Landau levels with both Rashba and Dresselhaus coupling

An electron in the continuum plane has H = ½π² + 0.4(σ_xπ_y − σ_yπ_x) + ½(σ_xπ_x − σ_yπ_y) − ½σ_z, with π = p + (−y, x) for a field B = 2, Pauli matrices σ and ħ = m = e = 1. With n the Landau index, the parity (−1)ⁿσ_z is conserved. Enclose E, the lowest Landau level of parity +1.

Bounds, including intermediate ones, are rounded outwards (lower ones down, upper ones up). Relative gaps and percentages come from the printed numbers.

The state (n, σ_z) has energy 2(n + ½) − ½σ_z. The Rashba term joins (n, ↑) to (n + 1, ↓), with the squared element 2·2·0.4²(n + 1) = 0.64(n + 1). The Dresselhaus term joins (n, ↓) to (n + 1, ↑), with (n + 1). The sector is a chain with energies aᵢ and bonds bᵢ from i to i + 1:
i | n, spin | aᵢ | bᵢ²
0 | 0, ↑ | 0.5 | 0.64
1 | 1, ↓ | 3.5 | 2
2 | 2, ↑ | 4.5 | 1.92
3 | 3, ↓ | 7.5 | 4
4 | 4, ↑ | 8.5 | 3.2
5 | 5, ↓ | 11.5 | 6
6 | 6, ↑ | 12.5 | 4.48
7 | 7, ↓ | 15.5 | 8

Completing the square on the lowering operator leaves 1 − 0.5 − 0.32 = 0.18 for ↑ and 1 + 0.5 − 0.5 = 1 for ↓, so H ≥ 0.18.

Cutting the chain gives upper bounds. For lower bounds, Cauchy–Schwarz trades each bond b of the tail for shifts −w and −b²/w of its two sites. If the tail then stays above ε, there are at most as many levels below ε as negative pivots dᵢ = aᵢ − ε − bᵢ²/dᵢ₊₁.

Keep 3 sites, with w alternating between 0.32 and 0.51 from b₂ on. Site 3 becomes 7.5 − 0.51 − 1.92/0.32 ≥ 0.9900, and site 4 becomes 8.5 − 0.32 − 4/0.51 ≥ 0.3368. Every two sites these rise by 0 and 0.078. At ε = 0.2650:
  d₂ = 4.235 − 0.32 ≈ 3.915
  d₁ = 3.235 − 2/3.915 ≈ 2.724144
  d₀ = 0.235 − 0.64/2.724144 ≈ 0.000064
With no negative pivots, E ≥ 0.2650. The plain cut at ε = 0.2681 has
  d₂ = 4.2319
  d₁ = 3.2319 − 2/4.232 ≈ 2.7593
  d₀ = 0.2319 − 0.64/2.7593 ≈ −0.000043
With one negative pivot, E ≤ 0.2681.

Keep 6 sites, with w alternating between 0.51 and 0.32 from b₅ on. Site 6 becomes 12.5 − 0.32 − 6/0.51 ≥ 0.41529411, and site 7 becomes 15.5 − 0.51 − 4.48/0.32 ≥ 0.99000000. Every two sites these rise by 0.078 and 0. At ε = 0.26541080:
  d₅ = 11.2345892 − 0.51 ≈ 10.725
  d₄ = 8.2345892 − 3.2/10.725 ≈ 7.9362
  d₃ = 7.2345892 − 4/7.9362 ≈ 6.73057
  d₂ = 4.2345892 − 1.92/6.73057 ≈ 3.9493236
  d₁ = 3.2345892 − 2/3.9493236 ≈ 2.72817337
  d₀ = 0.2345892 − 0.64/2.72817337 ≈ 0.0000000031
With no negative pivots, E ≥ 0.26541080. The plain cut at ε = 0.26541117 has
  d₅ = 11.23458883
  d₄ = 8.23458883 − 3.2/11.2346 ≈ 7.949754
  d₃ = 7.23458883 − 4/7.949754 ≈ 6.7314286
  d₂ = 4.23458883 − 1.92/6.7314286 ≈ 3.94935963
  d₁ = 3.23458883 − 2/3.94935963 ≈ 2.7281776172
  d₀ = 0.23458883 − 0.64/2.7281776172 ≈ −0.0000000017
With one negative pivot, E ≤ 0.26541117.

In exact arithmetic, with gaps relative to the cyclotron energy 2:
sites | first w | lower | upper | relative gap | seconds
1 | 0.32 | 0.17 | 0.51 | 0.17 | 0.03
2 | 0.52 | 0.264 | 0.301 | 0.019 | 0.04
3 | 0.32 | 0.2650 | 0.2681 | 0.0016 | 0.04
4 | 0.51 | 0.26540 | 0.26561 | 1.1e-4 | 0.04
5 | 0.32 | 0.2654102 | 0.2654186 | 4.2e-6 | 0.04
6 | 0.51 | 0.26541080 | 0.26541117 | 1.9e-7 | 0.04
8 | 0.51 | 0.26541080812 | 0.26541080845 | 1.7e-10 | 0.03

The eigenstate's weights on sites 0 to 5 are about 0.9112, 0.0783, 0.0100, 4.3e-4, 2.7e-5 and 7.5e-7 (uncertified). They give ⟨σ_z⟩ ≈ 0.842. Second-order perturbation theory from site 0 gives 0.5 − 0.64/3 ≈ 0.2867, which is above the best upper bound by 1.1% of 2.

The first three levels of each parity:
parity | level | lower | upper
+1 | 1 | 0.26541 | 0.26542
+1 | 2 | 2.51503 | 2.51504
+1 | 3 | 4.82470 | 4.82471
−1 | 1 | 0.78785 | 0.78786
−1 | 2 | 2.68333 | 2.68334
−1 | 3 | 4.37230 | 4.37231
The ground level has parity +1, and the first gap lies between 0.52243 and 0.52245, against 1 without spin–orbit coupling.